Which occupied and virtual blocks of T1 and T2 matter: three C–H σ bonds and one lone pair of methyl nitrite with its C–H7 bond stretched to 1.70 Å

Methyl nitrite (CH₃NO₂, SMILES CON=O, with its heavy atoms numbered from the left), with its C–H7 bond stretched from 1.09 to 1.70 Å. Bond lengths in Å: C–H5, C–H6 1.09. We keep 8 electrons in 7 localized RHF/6-31G* orbitals, and freeze the other 24. Filled in the mean field: 1 = σ(C–H6), 2 = σ(C–H5), 3 = p(O2), 4 = σ(C–H7). Empty: 5 = σ*(C–H7), 6 = σ*(C–H5), 7 = σ*(C–H6).

H = Σ h_pq E_pq + ½ Σ (pq|rs)(E_pq E_rs − δ_qr E_ps), where E_pq = a_p†a_q + b_p†b_q, and a and b annihilate up and down electrons. Our bounds are for this finite model, defined by these rounded integrals, with h_pq = h_qp, (pq|rs) = (qp|rs) = (rs|pq) and all others zero. Repulsion integrals under 15 were replaced by their mean field. All energies are in millihartree.
h11 = −3528, h22 = −3526, h33 = −2943, h44 = −2899, h55 = −2694, h66 = −2587, h77 = −2578, h12 = −158, h13 = 7, h14 = −88, h15 = −19, h16 = −61, h17 = −403, h23 = −48, h24 = −94, h25 = −22, h26 = −400, h27 = −61, h34 = 88, h35 = −25, h36 = −3, h45 = −538, h46 = −5, h47 = −15, h56 = 60, h57 = 31, h67 = 17
(11|11) = 714, (11|22) = 409, (11|33) = 279, (11|44) = 355, (11|55) = 382, (11|66) = 411, (11|77) = 646, (22|22) = 712, (22|33) = 281, (22|44) = 356, (22|55) = 382, (22|66) = 643, (22|77) = 412, (33|33) = 711, (33|44) = 255, (33|55) = 277, (33|66) = 281, (33|77) = 275, (44|44) = 518, (44|55) = 510, (44|66) = 349, (44|77) = 349, (55|55) = 538, (55|66) = 376, (55|77) = 377, (66|66) = 634, (66|77) = 410, (77|77) = 641
(14|14) = 16, (15|15) = 21, (16|16) = 20, (17|17) = 156, (24|24) = 17, (25|25) = 21, (26|26) = 156, (27|27) = 20, (45|45) = 162, (46|46) = 15, (47|47) = 15, (56|56) = 19, (57|57) = 19, (67|67) = 20
(11|12) = 17, (11|25) = −15, (11|26) = 94, (11|27) = 31, (11|34) = −17, (11|45) = 117, (11|46) = −19, (11|47) = 27, (11|56) = −32, (22|12) = 17, (22|15) = −16, (22|16) = 30, (22|17) = 94, (22|36) = 17, (22|45) = 115, (22|46) = 29, (22|47) = −19, (22|57) = −32, (33|17) = 39, (33|26) = 38, (33|35) = 60, (33|36) = −32, (33|45) = 54, (33|56) = −15, (44|14) = 24, (44|15) = 25, (44|17) = 69, (44|24) = 27, (44|25) = 26, (44|26) = 68, (44|35) = −26, (44|67) = −19, (55|14) = 19, (55|15) = 20, (55|17) = 85, (55|24) = 21, (55|25) = 21, (55|26) = 84, (55|35) = −27, (55|67) = −19, (66|16) = 23, (66|17) = 96, (66|34) = −15, (66|36) = 18, (66|45) = 114, (66|46) = 23, (66|57) = −24, (77|26) = 96, (77|27) = 23, (77|34) = −16, (77|45) = 116, (77|47) = 21, (77|56) = −24
(14|15) = 18, (15|57) = 16, (16|67) = 16, (17|26) = 40, (17|45) = 43, (24|25) = 18, (24|26) = 15, (25|56) = 16, (26|45) = 43, (27|67) = 17, (34|45) = −18, (46|56) = 15, (47|57) = 15

We want the energy E of the lowest singlet to within 0.1, using only some blocks of the three-index conditions. A block takes each factor from one class of the mean field's orbitals: occupied (o), {1,2,3,4}; virtual (v), {5,6,7}. The variational 2-RDM (two-electron reduced density matrix) lower bound, or bootstrap, is a semidefinite program. Its unknowns are the one- and two-body moments (expectation values), and it minimizes ⟨H⟩ under conditions that the true state meets. The moments that it finds, the minimizer, need not be those of any state. They can be taken real, and averaged over spin rotations. We start with the sum rules ⟨N⟩ = 8, ⟨E_pq N⟩ = 8⟨E_pq⟩ and ⟨S²⟩ = 0, and with ⟨O†O⟩ ≥ 0 for every O that removes two electrons (the P condition), adds two (Q) or moves one (G). At each step we try further conditions, shortlist them, and from that list keep the cheapest that meets the target, or else the cheapest that gains at least three quarters as much as the best. A new block can be a matrix of its own, or share one with other blocks, which adds the entries between them. If it joins the last matrix that we kept, we count only the rise in cost.

For orbital 1, say, α1 = a1†a1, β1 = b1†b1, α1′ = 1 − α1, n1 = E11, and m1 = 2 − n1. A configuration lists the number of electrons in each orbital. The upper bound comes from a trial state, here the lowest singlet eigenvector, at −15534.122. Its main configurations, with their weights rounded down, are 2222000 93.7%, 2220200 4.2%, 2022020 0.71%, 0222002 0.69%, 2121110 0.12%, 1221101 0.12%. Numbers are computed in floating point unless they are called proved. Proved bounds are rounded outwards. Unproved energies and gains can be off by 1 in their last digit, as we round them so that they add up. Working uses the printed numbers, an expectation value given without working uses the unrounded moments, and a 0 may be a small number rounded.

Step 1. P, Q and G give −15537.555, which leaves a gap of 3.433. We show a few of the moments, rounded, in units of 10⁻⁴. We mostly pick ones that differ a lot from the trial state's, or that a test below depends on.
moment | meaning | trial state | minimizer
m1m4 | holes in σ(C–H6) times holes in σ(C–H7) | 32 | 139
m1n7 | holes in σ(C–H6) times electrons in σ*(C–H6) | 321 | 381
n6n7 | electrons in σ*(C–H5) times electrons in σ*(C–H6) | 13 | 111
E41² | a pair from σ(C–H6) to σ(C–H7) | 50 | 146
E62² | a pair from σ(C–H5) to σ*(C–H5) | −1730 | −1834
E71² | a pair from σ(C–H6) to σ*(C–H6) | −1710 | −1812
E52m1 | an electron from σ(C–H5) to σ*(C–H7), times holes in σ(C–H6) | −4 | −85
Against the trial state, the minimizer changes the terms of H that move no electrons by +5.21. Among the others, it saves most on moving a pair from σ(C–H5) to σ*(C–H5) (−1.63), then a pair from σ(C–H6) to σ*(C–H6) (−1.58), then two electrons from σ(C–H5) and σ(C–H7) to σ*(C–H7) and σ*(C–H5) (−0.72).
With K = n5 + n6 + n7 electrons excited, ⟨K(K − 1)⟩/⟨K⟩ would be 1 for double excitations alone. It is 1.06 in the trial state and 1.51 in the minimizer, whose excitations come in larger bunches.

To find the numbered tests, we scan thousands of simple three-index inequalities at the minimizer, and pick a few that it breaks, favouring short ones with a large estimated gain.

Erdahl's T2 condition is ⟨O†O + OO†⟩ ≥ 0 for any sum O of products of a creator followed by two annihilators. The three-body terms cancel.
(1) This tests the amplitude for moving a pair from σ(C–H6) to σ(C–H7) with the T2 operators u = b1†a4a5, v = b1†a2a4 and w = b4†a1a5, writing (u,v) for ⟨u†v + vu†⟩.
(u,u) = ⟨β1′α4α5 + β1α4′α5′⟩ = ⟨α4′ − β1′α4′ + β1′α5 − α4′α5⟩ = 458 − 32 + 32 − 456 = 2
(v,v) = ⟨β1′α2α4 + β1α2′α4′⟩ = ⟨β1′ − β1′α2′ − β1′α4′ + α2′α4′⟩ = 103 − 26 − 32 + 36 = 81
(w,w) = ⟨α1β4′α5 + α1′β4α5′⟩ = ⟨α1′ − α1′β4′ − α1′α5 + β4′α5⟩ = 103 − 32 − 38 + 446 = 479
(u,v) = ⟨−a5†a2β1′ + a5†a2α4′⟩ = −(−22) + 4 = 26
(u,w) = ⟨−a4†b4†b1a1⟩ = −73
(v,w) = 0
For O = 7u − 2v + w, (O,O) = 49(2) + 4(81) + 479 − 28(26) + 14(−73) − 4(0) = −849, which is impossible. The trial state gives 581.

T1 is like T2, but for products of three annihilators.
(2) This tests the amplitude for moving a pair from σ(C–H6) to σ(C–H5) with the T1 operators u = a1b1a7, v = a2b2a7 and w = a4b4a7.
(u,u) = ⟨α1β1α7 + α1′β1′α7′⟩ = ⟨α7 + α1′β1′ − α1′α7 − β1′α7⟩ = 102 + 92 − 100 − 91 = 3
(v,v) = ⟨α2β2α7 + α2′β2′α7′⟩ = ⟨α7 + α2′β2′ − α2′α7 − β2′α7⟩ = 102 + 95 − 26 − 28 = 143
(w,w) = ⟨α4β4α7 + α4′β4′α7′⟩ = ⟨α7 + α4′β4′ − α4′α7 − β4′α7⟩ = 102 + 443 − 38 − 31 = 476
(u,v) = ⟨a2†b2†b1a1⟩ = 39
(u,w) = ⟨a4†b4†b1a1⟩ = 73
(v,w) = ⟨a4†b4†b2a2⟩ = 71
For O = 11u − 2v − w, (O,O) = 121(3) + 4(143) + 476 − 44(39) − 22(73) + 4(71) = −1627, which is impossible. The trial state gives 377.

A condition's cost is its number of Lagrange multipliers: one for an equation or inequality, and r(r + 1)/2 for each spin block with r rows, which makes 3724 for P, Q and G. Its least eigenvalue is that of its matrix at the current minimizer, in the moments' units, with a row for each distinct product of operators. Its gain is the rise in the bound when we add it and solve again.
condition | cost | least eigenvalue | gain
T1 on ooo | 220 | 9412 | 0.000
T1 on oov | 1347 | −30 | 1.233
T1 on ovv | 744 | −27 | 0.983
T1 on vvv | 37 | 9413 | 0.000
T2 on o†oo | 2380 | −6.5 | 0.019
T2 on o†ov | 5832 | −30 | 1.151
T2 on o†vv | 744 | 9409 | 0.000
T2 on v†oo | 1347 | 9411 | 0.000
T2 on v†ov | 3294 | −29 | 0.925
T2 on v†vv | 423 | −6.2 | 0.013
We keep T1 on ovv, and the gap falls to 2.450.

Step 2.
moment | meaning | trial state | minimizer
m1n5 | holes in σ(C–H6) times electrons in σ*(C–H7) | 38 | 139
m2m4 | holes in σ(C–H5) times holes in σ(C–H7) | 33 | 129
m2n5 | holes in σ(C–H5) times electrons in σ*(C–H7) | 39 | 141
m4n6 | holes in σ(C–H7) times electrons in σ*(C–H5) | 34 | 130
E62² | a pair from σ(C–H5) to σ*(C–H5) | −1730 | −1802
⟨K(K − 1)⟩/⟨K⟩ is 1.45, against 1.06 in the trial state.

(3) This tests the amplitude for moving an electron from σ(C–H7) to σ*(C–H6) with the T1 operators u = a1a6a7, v = a4a5a6 and w = a1a4a6.
(u,u) = ⟨α1α6α7 + α1′α6′α7′⟩ = ⟨α1′ − α1′α6 − α1′α7 + α6α7⟩ = 100 − 23 − 95 + 23 = 5
(v,v) = ⟨α4α5α6 + α4′α5′α6′⟩ = ⟨α4′ − α4′α5 − α4′α6 + α5α6⟩ = 465 − 463 − 33 + 32 = 1
(w,w) = ⟨α1α4α6 + α1′α4′α6′⟩ = ⟨α6 + α1′α4′ − α1′α6 − α4′α6⟩ = 99 + 32 − 23 − 33 = 75
(u,v) = ⟨−a1†a7†a5a4⟩ = −1
(u,w) = ⟨a7†a4α1′ − a7†a4α6⟩ = 3 − (−22) = 25
(v,w) = ⟨a5†a1α4′ − a5†a1α6⟩ = 2 − (−17) = 19
For O = 2u + 2v − w, (O,O) = 4(5) + 4(1) + 75 + 8(−1) − 4(25) − 4(19) = −85, which is impossible. The trial state gives 79.

(4) This tests the amplitude for moving an electron from σ(C–H7) to σ*(C–H6) with the T2 operators u = b2†a1a7, v = b2†a4a5 and w = b2†a1a4.
(u,u) = ⟨α1β2′α7 + α1′β2α7′⟩ = ⟨α1′ − α1′β2′ − α1′α7 + β2′α7⟩ = 100 − 24 − 95 + 24 = 5
(v,v) = ⟨β2′α4α5 + β2α4′α5′⟩ = ⟨α4′ − β2′α4′ + β2′α5 − α4′α5⟩ = 465 − 32 + 34 − 463 = 4
(w,w) = ⟨α1β2′α4 + α1′β2α4′⟩ = ⟨β2′ − α1′β2′ + α1′α4′ − β2′α4′⟩ = 102 − 24 + 32 − 32 = 78
(u,v) = ⟨a1†a7†a5a4⟩ = 1
(u,w) = ⟨−a7†a4α1′ + a7†a4β2′⟩ = −3 + (−22) = −25
(v,w) = ⟨−a5†a1β2′ + a5†a1α4′⟩ = −(−22) + 2 = 24
For O = 2u − 2v + w, (O,O) = 4(5) + 4(4) + 78 − 8(1) + 4(−25) − 4(24) = −90, which is impossible. The trial state gives 93.

From here on we list a block on its own only if its least eigenvalue is negative, and among the six lowest for single blocks. We try only a few shared matrices: up to five that add a block to the last matrix that we kept and, from step 3, up to two that pair new blocks of the other type, T1 or T2. Where there are more to choose from, we compare their least eigenvalues, and favour low ones. We solve with 12 conditions, and list 6.
condition | cost | least eigenvalue | gain
T1 on oov | 1347 | −9.4 | 0.360
T2 on o†ov | 5832 | −10 | 0.285
T2 on v†ov | 3294 | −6.8 | 0.199
T1 on ovv and ooo in one matrix | 988 | −15 | 0.692
T1 on ovv and oov in one matrix | 3291 | −25 | 1.420
T1 on ovv and vvv in one matrix | 337 | −1.4 | 0.047
We keep T1 on ovv and oov in one matrix, and the gap falls to 1.030.

Step 3.
moment | meaning | trial state | minimizer
m2n5 | holes in σ(C–H5) times electrons in σ*(C–H7) | 39 | 78
m4n6 | holes in σ(C–H7) times electrons in σ*(C–H5) | 34 | 71
n5n6 | electrons in σ*(C–H7) times electrons in σ*(C–H5) | 32 | 68
E62E54 | electrons from σ(C–H5) to σ*(C–H5) and from σ(C–H7) to σ*(C–H7) | −719 | −787
E71E54 | electrons from σ(C–H6) to σ*(C–H6) and from σ(C–H7) to σ*(C–H7) | −719 | −782

We solve with 12 conditions, and list 6.
condition | cost | least eigenvalue | gain
T2 on o†ov | 5832 | −3.7 | 0.054
T2 on v†ov | 3294 | −2.8 | 0.027
T1 on ovv, oov and ooo in one matrix | 2020 | −4.9 | 0.219
T1 on ovv, oov and vvv in one matrix | 739 | −4.8 | 0.139
T2 on o†ov and v†oo in one matrix | 12651 | −8.2 | 0.207
T2 on o†vv and v†ov in one matrix | 7062 | −7.0 | 0.146
We keep T1 on ovv, oov and ooo in one matrix, and the gap falls to 0.811.

Step 4.
moment | meaning | trial state | minimizer
m1m2 | holes in σ(C–H6) times holes in σ(C–H5) | 15 | 28
m1n6 | holes in σ(C–H6) times electrons in σ*(C–H5) | 18 | 29
m2n7 | holes in σ(C–H5) times electrons in σ*(C–H6) | 18 | 28
E62E54 | electrons from σ(C–H5) to σ*(C–H5) and from σ(C–H7) to σ*(C–H7) | −719 | −784
E71E54 | electrons from σ(C–H6) to σ*(C–H6) and from σ(C–H7) to σ*(C–H7) | −719 | −783
Against the trial state, the minimizer changes the terms of H that move no electrons by +1.64. Among the others, it saves most on moving two electrons from σ(C–H5) and σ(C–H7) to σ*(C–H7) and σ*(C–H5) (−0.55), then two electrons from σ(C–H6) and σ(C–H7) to σ*(C–H7) and σ*(C–H6) (−0.55), then a pair from σ(C–H5) to σ*(C–H5) (−0.34).

We solve with 10 conditions, and list 5.
condition | cost | least eigenvalue | gain
T2 on o†ov | 5832 | −2.8 | 0.033
T2 on v†ov | 3294 | −2.9 | 0.028
T1 on ovv, oov, ooo and vvv in one matrix | 903 | −1.3 | 0.037
T2 on o†ov and v†oo in one matrix | 12651 | −6.5 | 0.126
T2 on o†vv and v†ov in one matrix | 7062 | −6.1 | 0.104
We keep T2 on o†vv and v†ov in one matrix, and the gap falls to 0.707.

Step 5.
moment | meaning | trial state | minimizer
m1m2 | holes in σ(C–H6) times holes in σ(C–H5) | 15 | 26
m1n6 | holes in σ(C–H6) times electrons in σ*(C–H5) | 18 | 28
m2n7 | holes in σ(C–H5) times electrons in σ*(C–H6) | 18 | 27
E62² | a pair from σ(C–H5) to σ*(C–H5) | −1730 | −1753
E71E54 | electrons from σ(C–H6) to σ*(C–H6) and from σ(C–H7) to σ*(C–H7) | −719 | −761

We solve with 9 conditions, and list 4.
condition | cost | least eigenvalue | gain
T2 on o†vv, v†ov and o†oo in one matrix | 10444 | −1.3 | 0.101
T2 on o†vv, v†ov and o†ov in one matrix | 18504 | −4.6 | 0.176
T2 on o†vv, v†ov and v†oo in one matrix | 7395 | −3.0 | 0.054
T2 on o†vv, v†ov and v†vv in one matrix | 3771 | −1.5 | 0.037
We keep T2 on o†vv, v†ov and o†ov in one matrix, and the gap falls to 0.531.

Step 6.
moment | meaning | trial state | minimizer
m2 | holes in σ(C–H5) | 182 | 188
n6 | electrons in σ*(C–H5) | 179 | 185
m1m4 | holes in σ(C–H6) times holes in σ(C–H7) | 32 | 25
E62² | a pair from σ(C–H5) to σ*(C–H5) | −1730 | −1750
E71² | a pair from σ(C–H6) to σ*(C–H6) | −1710 | −1730

We solve with 7 conditions, and list 3.
condition | cost | least eigenvalue | gain
T2 on o†vv, v†ov, o†ov and o†oo in one matrix | 17740 | −3.8 | 0.399
T2 on o†vv, v†ov, o†ov and v†oo in one matrix | 12867 | −2.0 | 0.107
T2 on o†vv, v†ov, o†ov and v†vv in one matrix | 6795 | −0.65 | 0.033
We keep T2 on o†vv, v†ov, o†ov and o†oo in one matrix, and the gap falls to 0.132.

Step 7. The unit is now 10⁻⁵.
moment | meaning | trial state | minimizer
m1 | holes in σ(C–H6) | 1781 | 1797
m2 | holes in σ(C–H5) | 1819 | 1837
n5 | electrons in σ*(C–H7) | 9125 | 9153
E62E54 | electrons from σ(C–H5) to σ*(C–H5) and from σ(C–H7) to σ*(C–H7) | −7194 | −7285
E71E54 | electrons from σ(C–H6) to σ*(C–H6) and from σ(C–H7) to σ*(C–H7) | −7194 | −7297
Against the trial state, the minimizer changes the terms of H that move no electrons by +0.368. Among the others, it saves most on moving two electrons from σ(C–H6) and σ(C–H7) to σ*(C–H7) and σ*(C–H6) (−0.089), then two electrons from σ(C–H5) and σ(C–H7) to σ*(C–H7) and σ*(C–H5) (−0.079), then a pair from σ(C–H5) to σ*(C–H5) (−0.046).

We solve with 5 conditions, and list 2.
condition | cost | least eigenvalue | gain
T2 on o†vv, v†ov, o†ov, o†oo and v†oo in one matrix | 16371 | −9.1 | 0.029
T2 on o†vv, v†ov, o†ov, o†oo and v†vv in one matrix | 8739 | −7.2 | 0.030
We keep T2 on o†vv, v†ov, o†ov, o†oo and v†vv in one matrix, and the gap falls to 0.102.

We stop here, at our limit of seven steps.

T2′ extends T2 by letting each of its two squares add its own single annihilators, on any of the same orbitals, to O.
These seven additions cost 58100, and fall short of the target. Leaving out each matrix in turn would lose 0.020 and 0.709. For comparison, P, Q and G would leave 0.774 with all of T1 at a cost of 6958, or 0.067 with all of T2′ at a cost of 74781.

For the conditions that we kept, the Lagrange multipliers write H as a constant plus terms with nonnegative expectation values (a sum-of-squares certificate, too long to print). Rounding them and the trial state, checking in exact arithmetic and rounding the result outwards proves −15534.224 ≤ E ≤ −15534.122.
Evaluating the certificate in the trial state shows where the remaining gap is, rounded so as to add up: 0.002 in P, 0.038 in G, 0.007 in T1 on ovv, oov and ooo in one matrix and 0.055 in T2 on o†vv, v†ov, o†ov, o†oo and v†vv in one matrix. The other condition has under 0.001.